A particle on the complete bipartite graph of 2 + 4 sites with three leads

A particle hops with amplitude −1 along the bonds 1–3, 1–4, 1–5, 1–6, 2–3, 2–4, 2–5, 2–6, and along semi-infinite chains: one at site 3 and two at site 6. The graph's sites have energies ε, and the chains' sites 0. Is the bottom of the spectrum, E₀, a bound state below the band edge −2?
  (a) ε = (0, 0, 0, 0, 0, 0)
  (b) ε = (0, 0, 0, 0, 1, −1)
  (c) ε = (1, 0, 2, 1, 0, 1)
  (d) ε = (1, 3, 3, 3, 2, 3)

Bounds are rounded outwards (lower ones down, upper ones up). Percentages come from the rounded numbers as printed.

(a) No hopping is positive, so for any positive ψ, H minus the ratios Hψ/ψ is a sum of squares. The least ratio is therefore a lower bound, even if ψ is not normalizable. Let ψ change by a factor x with each step out along a chain, where the ratio is then −x − 1/x. With x = 2/5 and ψ = (30, 30, 23, 20, 20, 27), Hψ on the graph is
  −23 − 20 − 20 − 27 = −90, −23 − 20 − 20 − 27 = −90, −30 − 30 − 46/5 = −346/5, −30 − 30 = −60, −30 − 30 = −60, −30 − 30 − 108/5 = −408/5
The least ratio is −136/45 there and −29/10 outside, so E₀ ≥ −136/45 ≥ −3.0223.

For an upper bound, take x = 2/5 and ψ = (9, 9, 7, 6, 6, 8). A chain at site i has the amplitudes ψᵢx, ψᵢx², …, which add ψᵢ²x²/(1 − x²) to the squared norm and −2ψᵢ²x/(1 − x²) to the energy. Over the chains Σψᵢ² = 177, so ⟨H⟩ = [−2(63 + 54 + 54 + 72 + 63 + 54 + 54 + 72) − 177·(20/21)]/[347 + 177·(4/21)] = −7984/2665 ≤ −2.9958. As that is below −2, the particle binds.

Hence −3.0223 ≤ E₀ ≤ −2.9958, a gap of 2.7% of the trial state's binding energy (2.9958 − 2 = 0.9958). Numerically (uncertified) E₀ ≈ −2.9964, so the lower bound has 98% of the slack.

(b) With x = 4/11 and ψ = (14, 14, 10, 9, 7, 19), Hψ is
  −10 − 9 − 7 − 19 = −45, −10 − 9 − 7 − 19 = −45, −14 − 14 − 40/11 = −348/11, −14 − 14 = −28, 7 − 14 − 14 = −21, −19 − 14 − 14 − 152/11 = −669/11
The least ratio is −45/14 there and −137/44 outside, so E₀ ≥ −45/14 ≥ −3.2143.

For an upper bound, take x = 1/3 and ψ = (6, 6, 4, 4, 3, 8). Over the chains Σψᵢ² = 144, so ⟨H⟩ = [−2(24 + 24 + 18 + 48 + 24 + 24 + 18 + 48) + 9 − 64 − 144·(3/4)]/[177 + 144·(1/8)] = −619/195 ≤ −3.1743. As that is below −2, the particle binds.

Hence −3.2143 ≤ E₀ ≤ −3.1743, a gap of 3.4% of the trial state's binding energy (3.1743 − 2 = 1.1743). Numerically E₀ ≈ −3.1777, so the lower bound has 92% of the slack.

(c) With x = 5/9 and ψ = (17, 24, 11, 12, 17, 18), Hψ is
  17 − 11 − 12 − 17 − 18 = −41, −11 − 12 − 17 − 18 = −58, 22 − 17 − 24 − 55/9 = −226/9, 12 − 17 − 24 = −29, −17 − 24 = −41, 18 − 17 − 24 − 20 = −43
The least ratio is −29/12 there and −106/45 outside, so E₀ ≥ −29/12 ≥ −2.4167.

For an upper bound, take x = 1/2 and ψ = (3, 4, 2, 2, 3, 3). Over the chains Σψᵢ² = 22, so ⟨H⟩ = [−2(6 + 6 + 9 + 9 + 8 + 8 + 12 + 12) + 9 + 8 + 4 + 9 − 22·(4/3)]/[51 + 22·(1/3)] = −418/175 ≤ −2.3885. As that is below −2, the particle binds.

Hence −2.4167 ≤ E₀ ≤ −2.3885, a gap of 7.3% of the trial state's binding energy (2.3885 − 2 = 0.3885). Numerically E₀ ≈ −2.3938, so the lower bound has 81% of the slack.

(d) With x = 1 and ψ = (3, 2, 2, 2, 2, 2), Hψ is
  3 − 2 − 2 − 2 − 2 = −5, 6 − 2 − 2 − 2 − 2 = −2, 6 − 3 − 2 − 2 = −1, 6 − 3 − 2 = 1, 4 − 3 − 2 = −1, 6 − 3 − 2 − 4 = −3
The least ratio is −5/3 there and −2 outside, so E₀ ≥ −2. So nothing binds below the band. Long waves on a chain approach −2, so E₀ = −2.